Testing twelve moments of four fermion modes

The c are fermion operators, and n = c†c. Does any state have these means?
  (a) ⟨n₁⟩ = 0.2, ⟨n₃⟩ = 0.7, ⟨n₄⟩ = 0.5, ⟨n₁n₃⟩ = 0.1, ⟨n₁n₄⟩ = 0.1, ⟨n₂n₃⟩ = 0.5, ⟨n₂n₄⟩ = 0.5, ⟨n₃n₄⟩ = 0, ⟨c†₃c₄⟩ = −0.2, ⟨n₁c†₃c₄⟩ = −0.3, ⟨n₂c†₃c₄⟩ = −0.2, ⟨c†₁c†₄c₃c₂⟩ = −0.2
  (b) ⟨n₁⟩ = 0.4, ⟨n₃⟩ = 0.8, ⟨n₄⟩ = 0.5, ⟨n₁n₃⟩ = 0.4, ⟨n₁n₄⟩ = 0.1, ⟨n₂n₃⟩ = 0, ⟨n₂n₄⟩ = 0, ⟨n₃n₄⟩ = 0.3, ⟨c†₃c₄⟩ = −0.1, ⟨n₁c†₃c₄⟩ = −0.1, ⟨n₂c†₃c₄⟩ = 0.2, ⟨c†₁c†₄c₃c₂⟩ = 0.2
  (c) ⟨n₁⟩ = 0.3, ⟨n₃⟩ = 0.9, ⟨n₄⟩ = 0.4, ⟨n₁n₃⟩ = 0.05, ⟨n₁n₄⟩ = 0.25, ⟨n₂n₃⟩ = 0.55, ⟨n₂n₄⟩ = 0.15, ⟨n₃n₄⟩ = 0.4, ⟨c†₃c₄⟩ = −0.3, ⟨n₁c†₃c₄⟩ = 0.15, ⟨n₂c†₃c₄⟩ = 0.25, ⟨c†₁c†₄c₃c₂⟩ = 0.05
  (d) ⟨n₁⟩ = 0.4, ⟨n₃⟩ = 0.75, ⟨n₄⟩ = 1, ⟨n₁n₃⟩ = 0.25, ⟨n₁n₄⟩ = 0.35, ⟨n₂n₃⟩ = 0.05, ⟨n₂n₄⟩ = 0, ⟨n₃n₄⟩ = 0.65, ⟨c†₃c₄⟩ = 0.15, ⟨n₁c†₃c₄⟩ = −0.15, ⟨n₂c†₃c₄⟩ = 0.2, ⟨c†₁c†₄c₃c₂⟩ = 0.25

(a) For A = x₁·n₁c₂ + x₂·c†₃c₄c₁ + x₃·n₃c₂ + x₄·c†₄c₃c₂ with real x, every state has ⟨A†A + AA†⟩ = xᵀMx ≥ 0 (the T2 condition). Here Mᵢⱼ is the real part of ⟨Oᵢ†Oⱼ + OⱼOᵢ†⟩, for the operators O in A. The given means are real, so the adjoint of each operator has the same mean:
  M₁₁ = ⟨n₁⟩; M₁₂ = −⟨c†₁c†₄c₃c₂⟩; M₁₃ = ⟨n₁n₃⟩; M₁₄ = ⟨n₁c†₃c₄⟩
  M₂₂ = ⟨n₃⟩ − ⟨n₁n₃⟩ + ⟨n₁n₄⟩ − ⟨n₃n₄⟩; M₂₃ = ⟨c†₁c†₄c₃c₂⟩; M₂₄ = 0
  M₃₃ = ⟨n₃⟩; M₃₄ = ⟨c†₃c₄⟩ − ⟨n₂c†₃c₄⟩
  M₄₄ = ⟨n₄⟩ + ⟨n₂n₃⟩ − ⟨n₂n₄⟩ − ⟨n₃n₄⟩
With the given numbers, M = [[0.2, 0.2, 0.1, −0.3], [0.2, 0.7, −0.2, 0], [0.1, −0.2, 0.7, 0], [−0.3, 0, 0, 0.5]]. No principal 2 × 2 minor is negative. Completing squares,
  10xᵀMx = (1/5)(−3x₁ + 5x₄)² + (1/5)(x₁ + 10x₂ + 5x₃)² + 2(−6x₂ + x₃)² − 85x₂².

The squared forms are independent, so a negative coefficient makes xᵀMx negative for some x, and no state has these means. For example, A = 2n₁c₂ − n₃c₂ − c†₃c₄c₁ + c†₄c₃c₂ demands 4⟨n₁⟩ + 2⟨n₃⟩ + ⟨n₄⟩ − 2⟨c†₃c₄⟩ − 5⟨n₁n₃⟩ + ⟨n₁n₄⟩ + ⟨n₂n₃⟩ − ⟨n₂n₄⟩ − 2⟨n₃n₄⟩ + 4⟨n₁c†₃c₄⟩ + 2⟨n₂c†₃c₄⟩ + 6⟨c†₁c†₄c₃c₂⟩ ≥ 0, but 4·0.2 + 2·0.7 + 0.5 − 2·(−0.2) − 5·0.1 + 0.1 + 0.5 − 0.5 + 4·(−0.3) + 2·(−0.2) + 6·(−0.2) = −0.1.

(b) With the given numbers, M = [[0.4, −0.2, 0.4, −0.1], [−0.2, 0.2, 0.2, 0], [0.4, 0.2, 0.8, −0.3], [−0.1, 0, −0.3, 0.2]]. Completing squares,
  10xᵀMx = 2(−x₁ + x₂ + x₃)² + (1/2)(2x₁ + 6x₃ − x₄)² + (3/2)x₄² − 12x₃².

No state has these means: A = n₁c₂ − n₃c₂ + c†₃c₄c₁ demands ⟨n₁⟩ + 2⟨n₃⟩ − 3⟨n₁n₃⟩ + ⟨n₁n₄⟩ − ⟨n₃n₄⟩ − 4⟨c†₁c†₄c₃c₂⟩ ≥ 0, but 0.4 + 2·0.8 − 3·0.4 + 0.1 − 0.3 − 4·0.2 = −0.2.

(c) With the given numbers, M = [[0.3, −0.05, 0.05, 0.15], [−0.05, 0.7, 0.05, 0], [0.05, 0.05, 0.9, −0.55], [0.15, 0, −0.55, 0.4]]. Completing squares,
  20xᵀMx = (1/8)(3x₁ − 11x₃ + 8x₄)² + (1/14)(−x₁ + 14x₂ + x₃)² + (1/8792)(291x₁ + 157x₃)² − (758/157)x₁².

No state has these means: A = n₁c₂ − n₃c₂ − 2c†₄c₃c₂ demands ⟨n₁⟩ + ⟨n₃⟩ + 4⟨n₄⟩ + 4⟨c†₃c₄⟩ − 2⟨n₁n₃⟩ + 4⟨n₂n₃⟩ − 4⟨n₂n₄⟩ − 4⟨n₃n₄⟩ − 4⟨n₁c†₃c₄⟩ − 4⟨n₂c†₃c₄⟩ ≥ 0, but 0.3 + 0.9 + 4·0.4 + 4·(−0.3) − 2·0.05 + 4·0.55 − 4·0.15 − 4·0.4 − 4·0.15 − 4·0.25 = −0.1.

(d) With the given numbers, M = [[0.4, −0.25, 0.25, −0.15], [−0.25, 0.2, 0.25, 0], [0.25, 0.25, 0.75, −0.05], [−0.15, 0, −0.05, 0.4]]. Completing squares,
  20xᵀMx = (1/4)(−5x₁ + 4x₂ + 5x₃)² + (1/28)(7x₁ + 45x₃ − 12x₄)² + (4/35)(32x₃ + 5x₄)² − (903/5)x₃².

No state has these means: A = n₁c₂ − n₃c₂ + c†₃c₄c₁ demands ⟨n₁⟩ + 2⟨n₃⟩ − 3⟨n₁n₃⟩ + ⟨n₁n₄⟩ − ⟨n₃n₄⟩ − 4⟨c†₁c†₄c₃c₂⟩ ≥ 0, but 0.4 + 2·0.75 − 3·0.25 + 0.35 − 0.65 − 4·0.25 = −0.15.